One hole at infinite repulsion on a trigonal bipyramid

Four electrons, at most one to a site, move with the hopping T for each spin, whose one-particle matrix is also called T. For this Hamiltonian H, enclose the lowest eigenvalue E₀, and compare it with the fully polarized states, for
  (a) T = −(2c₁†c₂ + 2c₁†c₃ + c₁†c₄ + c₁†c₅ + 2c₂†c₃ + c₂†c₄ + c₂†c₅ + c₃†c₄ + c₃†c₅ + h.c.)
  (b) T = (c₁†c₂ + c₁†c₃ + c₁†c₄ + c₁†c₅ + c₂†c₃ + c₂†c₄ + c₂†c₅ + c₃†c₄ + c₃†c₅ + h.c.)
  (c) T = −(3c₁†c₂ + c₁†c₃ + c₁†c₄ + c₁†c₅ + 3c₂†c₃ + 2c₂†c₄ + c₂†c₅ + c₃†c₄ + c₃†c₅ + h.c.)

Bounds are rounded outwards (lower ones down, upper ones up). Percentages come from the rounded numbers as printed.

(a) Split a state by the hole's site. Each hop maps one part unitarily onto another, so by Cauchy–Schwarz the energy is at least that of one particle whose amplitudes are the parts' norms, with every hopping negative (Nagaoka). For a positive vector, the least ratio of image to vector bounds that matrix from below. The negative hoppings map (12, 12, 12, 7, 7) to (−62, −62, −62, −36, −36), so E₀ ≥ −31/6 ≥ −5.1667.

Among polarized electrons the hole moves with −T. For the hole's amplitudes x in a polarized state, xᵀ(2 − T)x = (1/2)(x₁ + x₂ + x₃ + 2x₄)² + (1/2)(x₁ + x₂ + x₃ + 2x₅)² + (x₁ + x₂ + x₃)², so no polarized state lies below −2.

Pair the electrons instead, in singlets (i,j) = (c†ᵢ↑c†ⱼ↓ + c†ⱼ↑c†ᵢ↓)/√2, and add up one pairing for each site of the hole:
hole | singlets | amplitude a
1 | (2,3)(4,5) | 1
2 | (1,3)(4,5) | 1
3 | (1,2)(4,5) | 1
4 | (1,5)(2,3) | 0
5 | (1,2)(3,4) | 0
A hop moves one end of a singlet, and each loop of 2k sites by which two pairings differ gives their overlap a factor (−½)ᵏ⁻¹. The hops have the overlaps 1 on 1–2, 1–3, 1–4, 2–3, 3–5; −1/2 on 1–5, 2–4, 2–5, 3–4. So ⟨H⟩ = −2Σ |Tᵢⱼ|·overlap·aᵢaⱼ/Σ aᵢ² = −2(2 + 2 + 2)/3 = −4, and no ground state is fully polarized.

Hence −5.1667 ≤ E₀ ≤ −4, a gap of 29% of the trial energy's depth below the spectrum's mean (at 0). Numerically (uncertified) E₀ ≈ −4.0000, so the lower bound has all of the slack.

(b) The negative hoppings map (17, 17, 17, 14, 14) to (−62, −62, −62, −51, −51), so E₀ ≥ −62/17 ≥ −3.6471.

Here −T already has only negative hoppings, so a polarized state is a ground state. The amplitudes (5, 5, 5, 4, 4) go to (−18, −18, −18, −15, −15), and ⟨H⟩ = −390/107 ≤ −3.6448.

Hence −3.6471 ≤ E₀ ≤ −3.6448, a gap of 0.063% of the trial energy's depth below the spectrum's mean (at 0). Numerically E₀ ≈ −3.64575, so the lower bound has 59% of the slack.

(c) The negative hoppings map (17, 22, 17, 13, 9) to (−105, −137, −105, −78, −56), so E₀ ≥ −137/22 ≥ −6.2273.

For the hole's amplitudes x in a polarized state, xᵀ(4 − T)x = (1/4)(x₁ + 2x₂ + x₃ + 4x₄)² + (1/4)(x₁ + x₂ + x₃ + 4x₅)² + (1/44)(9x₁ + 11x₂ + 9x₃)² + (1/3212)(73x₁ − 59x₃)² + (42/73)x₃², so no polarized state lies below −4.

Pair the electrons instead:
hole | singlets | amplitude a
1 | (2,3)(4,5) | 3
2 | (1,3)(4,5) | 4
3 | (1,2)(4,5) | 3
4 | (1,3)(2,5) | 1
5 | (1,3)(2,4) | 0
The hops have the overlaps 1 on 1–2, 1–3, 2–3, 2–4, 2–5; −1/2 on 1–4, 1–5, 3–4, 3–5. So ⟨H⟩ = −2(36 + 9 − 3/2 + 36 + 8 − 3/2)/35 = −172/35 ≤ −4.9142, and no ground state is fully polarized.

Hence −6.2273 ≤ E₀ ≤ −4.9142, a gap of 27% of the trial energy's depth below the spectrum's mean (at 0). Numerically E₀ ≈ −4.9383, so the lower bound has 98% of the slack.